The vorticity at which a superconducting disc nucleates in a uniform field

The linearized Ginzburg–Landau operator H = (−i∇ − A)² acts on the continuum disc r < 1, with ∂ψ/∂r = −2ψ at r = 1. The field is B = 6, so A_φ = 3r. Which angular factor e^(imφ) has the lowest level E, and what is E?

Bounds are rounded outwards (lower ones down, upper ones up). Gaps come from the printed numbers.

The enclosed flux is Φ = 3r² quanta, and sector m has the potential (m − Φ)²/r². Since 0 ≤ Φ ≤ 3, any m < 0 or m > 3 has a higher potential everywhere than the nearer of those two, and can't be lowest. Put x = r² and write the radial function as r^|m| f(x). For f > 0 obeying the boundary conditions, a sector's lowest level lies within the range of Hf/f (Barta). When its numerator and denominator are expanded in x^j(1 − x)^(n − j), with n the larger degree, Hf/f is a weighted mean of the ratios of their coefficients. Numerical solutions suggest separating the sectors at 5.8.

m = 0: Hf = −4x f″ − 4f′ + 9x f, with f′(1) = −f(1).
  f = 39 − 56x + 44x² − 22x³ + 7x⁴ − x⁵, f′ = −56 + 88x − 66x² + 28x³ − 5x⁴,
  Hf/f = (224 − 353x + 288x² − 52x³ − 98x⁴ + 63x⁵ − 9x⁶)/(39 − 56x + 44x² − 22x³ + 7x⁴ − x⁵).
The ratios are 224/39 ≈ 5.74, 991/178 ≈ 5.57, 1883/349 ≈ 5.40, 2050/374 ≈ 5.48, 1304/230 ≈ 5.67, 442/77 ≈ 5.74, 63/11 ≈ 5.73, all below 5.8.

m = 1: Hf = −4x f″ − 8f′ − (6 − 9x)f, with f′(1) = −(3/2)f(1).
  f = 63 − 94x + 68x² − 30x³ + 8x⁴ − x⁵, f′ = −94 + 136x − 90x² + 32x³ − 5x⁴,
  Hf/f = (374 − 501x + 186x² + 152x³ − 198x⁴ + 78x⁵ − 9x⁶)/(63 − 94x + 68x² − 30x³ + 8x⁴ − x⁵).
The ratios are 374/63 ≈ 5.94, 1743/284 ≈ 6.14, 3291/543 ≈ 6.06, 3366/562 ≈ 5.99, 1974/331 ≈ 5.96, 621/105 ≈ 5.91, 82/14 ≈ 5.86, all above 5.8.

m = 2: Hf = −4x f″ − 12f′ − (12 − 9x)f, with f′(1) = −2f(1).
  f = 11 − 17x + 12x² − 5x³ + x⁴, f′ = −17 + 24x − 15x² + 4x³,
  Hf/f = (72 − 81x + 3x² + 72x³ − 57x⁴ + 9x⁵)/(11 − 17x + 12x² − 5x³ + x⁴).
The ratios are 72/11 ≈ 6.55, 279/38 ≈ 7.34, 399/54 ≈ 7.39, 315/39 ≈ 8.08, 132/14 ≈ 9.43, 18/2 ≈ 9.00, all above 5.8.

m = 3: Hf = −4x f″ − 16f′ − (18 − 9x)f, with f′(1) = −(5/2)f(1).
  f = 14 − 21x + 11x² − 2x³, f′ = −21 + 22x − 6x²,
  Hf/f = (84 + 64x − 243x² + 135x³ − 18x⁴)/(14 − 21x + 11x² − 2x³).
The ratios are 84/14 ≈ 6.00, 400/35 ≈ 11.43, 453/32 ≈ 14.16, 177/13 ≈ 13.62, 22/2 ≈ 11.00, all above 5.8.

So the ground state has m = 0. Polynomials fitted to flatten Hf/f about the numerical energies, checked exactly, for it and for m = 1, which lies about 0.383 higher:
degree | E ≥ | E ≤ | m = 1 level ≥ | ≤ | E's gap/splitting | seconds
3 | 5.23 | 5.86 | 5.45 | 6.38 | 1.6 | 0.01
4 | 5.574 | 5.647 | 5.94 | 6.05 | 0.19 | 0.02
6 | 5.61677 | 5.61725 | 5.99965 | 6.00035 | 0.0013 | 0.02
8 | 5.6170260 | 5.6170277 | 5.9999989 | 6.0000011 | 4.4e-6 | 0.03

The candidate sectors' lowest levels are about 5.617 (m = 0), 6.000 (m = 1), 8.018 (m = 2) and 11.982 (m = 3). The commutator bound H ≥ B would claim 6, which is false here: it omits a boundary term.

The lowest sector as B is scaled:
factor | m | lower | upper
0.3 | 0 | 2.8613 | 2.8614
0.55 | 0 | 3.5543 | 3.5544
0.85 | 0 | 4.8339 | 4.8340
1 | 0 | 5.6170 | 5.6171
1.1 | 0 | 6.1787 | 6.1788